Lowest level of a polyomino of 17 squares with free and hard walls

A · B C D
E F G H ·
I J K L ·
M N O P Q

In the union of these 17 unit squares, a particle has the energy ∫|∇ψ|² + ∮αψ², so that ∂ψ/∂n + αψ = 0 on the boundary. Here α = ∞ (hard, ψ = 0) along the bottom of MNOPQ and the right of HL; and α = 0 (free, or Neumann) on every other wall. Bound the lowest eigenvalue λ, in the continuum. Then bound the probabilities of some well-occupied squares.

Bounds, including those on probabilities, are rounded outwards (lower ones down, upper ones up). Gaps and the probabilities' ranges come from the printed bounds.

Along a straight run of squares, the energy per unit probability is at least the lowest level of an interval with the same length and end coefficients.

direction | runs | length | α at the ends | level ≥
along x | A | 1 | 0, 0 | 0
along x | BCD | 3 | 0, 0 | 0
along x | EFGH, IJKL | 4 | 0, ∞ | 0.154
along x | MNOPQ | 5 | 0, 0 | 0
along y | AEIM, BGKO, CHLP | 4 | 0, ∞ | 0.154
along y | D | 1 | 0, 0 | 0
along y | FJN | 3 | 0, ∞ | 0.274
along y | Q | 1 | 0, ∞ | 2.467

No square's two runs are cheaper than D's, so slicing gives only λ ≥ 0.

From above, try a piecewise bilinear ψ with these corner values:

20 20  7  5  3  1
18 16  8  5  0  2
13 11  8  4  0  ·
 7  6  4  2  0  0
 0  0  0  0  0  0

Summed over A to Q, ∫|∇ψ|² = (64 + 40 + 96 + 22 + 174 + 244 + 76 + 124 + 196 + 160 + 112 + 64 + 256 + 160 + 64 + 16 + 0)/6 = 934/3 and ∫ψ² = (12352 + 1426 + 426 + 88 + 7656 + 4276 + 1444 + 244 + 3178 + 1972 + 784 + 112 + 508 + 304 + 112 + 16 + 0)/36 = 17449/18. So λ ≤ 5604/17449 ≤ 0.3212.

Hersch's method gives each shared edge its own number p, and adds p∫ψ² over that edge to the energy on one side and −p∫ψ² on the other, which changes nothing in total. Each square then separates into intervals with these Robin coefficients at their ends (α at walls), and λ is at least the lowest square's level. The table gives each interval's two coefficients and its ground state, with rounded constants and coordinates measured within the square, and adds up the exact levels, each rounded down.

square | x ends: ground state | y ends: ground state | level ≥
A | (0, 0): 1 | (0.29, 0): cos(0.514(1−y)) | 0.264
B | (0, 0.17): cos(0.401x) | (0.11, 0): cos(0.326(1−y)) | 0.160 + 0.106 = 0.266
C | (−0.17, −0.29): cosh(0.695x − 0.25) | (1.02, 0): cos(0.867(1−y)) | −0.483 + 0.750 = 0.267
D | (0.29, 0): cos(0.514(1−x)) | (0, 0): 1 | 0.264
E | (0, 0.29): cos(0.514x) | (0.42, −0.29): sin(0.0887y + 0.21) | 0.264 + 0.007 = 0.271
F | (−0.29, 0.29): exp(−0.29x) | (0.4, 0): cos(0.593(1−y)) | −0.085 + 0.351 = 0.266
G | (−0.29, 0.43): sin(0.121(1−x) + 0.27) | (0.44, −0.11): cos(0.503y − 0.72) | 0.014 + 0.253 = 0.267
H | (−0.43, ∞): sin(1.24(1−x)) | (0.46, −1.02): cosh(1.12y + 0.44) | 1.527 − 1.245 = 0.282
I | (0, 0.16): cos(0.390x) | (0.96, −0.42): sin(0.340y + 0.34) | 0.151 + 0.115 = 0.266
J | (−0.16, 0.35): cos(0.355x + 0.42) | (0.96, −0.4): sin(0.385y + 0.38) | 0.125 + 0.148 = 0.273
K | (−0.35, 0.88): sin(0.434(1−x) + 0.46) | (0.95, −0.44): sin(0.280y + 0.29) | 0.188 + 0.078 = 0.266
L | (−0.88, ∞): sin(0.593(1−x)) | (0.69, −0.46): sinh(0.285y + 0.44) | 0.351 − 0.082 = 0.269
M | (0, 0.16): cos(0.390x) | (∞, −0.96): sin(0.345y) | 0.151 + 0.119 = 0.270
N | (−0.16, 0.38): cos(0.385x + 0.39) | (∞, −0.96): sin(0.345y) | 0.148 + 0.119 = 0.267
O | (−0.38, 0.86): sin(0.363(1−x) + 0.40) | (∞, −0.95): sin(0.385y) | 0.131 + 0.148 = 0.279
P | (−0.86, 1.33): sinh(0.765(1−x) + 0.66) | (∞, −0.69): sin(0.935y) | −0.586 + 0.874 = 0.288
Q | (−1.33, 0): cosh(1.48(1−x)) | (∞, 0): sin(πy/2) | −2.180 + 2.467 = 0.287

Hence λ ≥ 0.264, set by A and D. Subdividing tightens this. Each row below uses the optimal p on its grid for the lower bound, and Rayleigh–Ritz with piecewise biquadratic functions for the upper one. Graded parts grow as 1:3:5:… from both ends.

parts per side | numbers p | functions | lower | upper | gap/upper | time
1 | 23 | 75 | 0.267 | 0.305 | 12% | 10 ms
2 equal | 114 | 287 | 0.280 | 0.302 | 7.3% | 30 ms
4 graded | 500 | 1119 | 0.2904 | 0.2986 | 2.7% | 60 ms
8 graded | 2088 | 4415 | 0.2942 | 0.2975 | 1.1% | 0.2 s
16 graded | 8528 | 17535 | 0.2957 | 0.2971 | 0.47% | 1.2 s

Add a potential ±v where the ground state has probability P. As a trial state it gives λ(±v) ≤ λ ± vP, so with λ ≤ 0.2971, Hersch's lower bounds on λ(+v) and λ(−v) confine P.

place | v | λ(+v) ≥ | λ(−v) ≥ | proved range of P | best trial state
A | 0.1 | 0.3265 | 0.2592 | 29.4% to 37.9% | 34.1%
E | 0.2 | 0.3334 | 0.2532 | 18.1% to 22.0% | 20.3%
F | 0.2 | 0.3176 | 0.2712 | 10.2% to 13.0% | 11.7%
I | 0.2 | 0.3111 | 0.2775 | 7.0% to 9.8% | 8.5%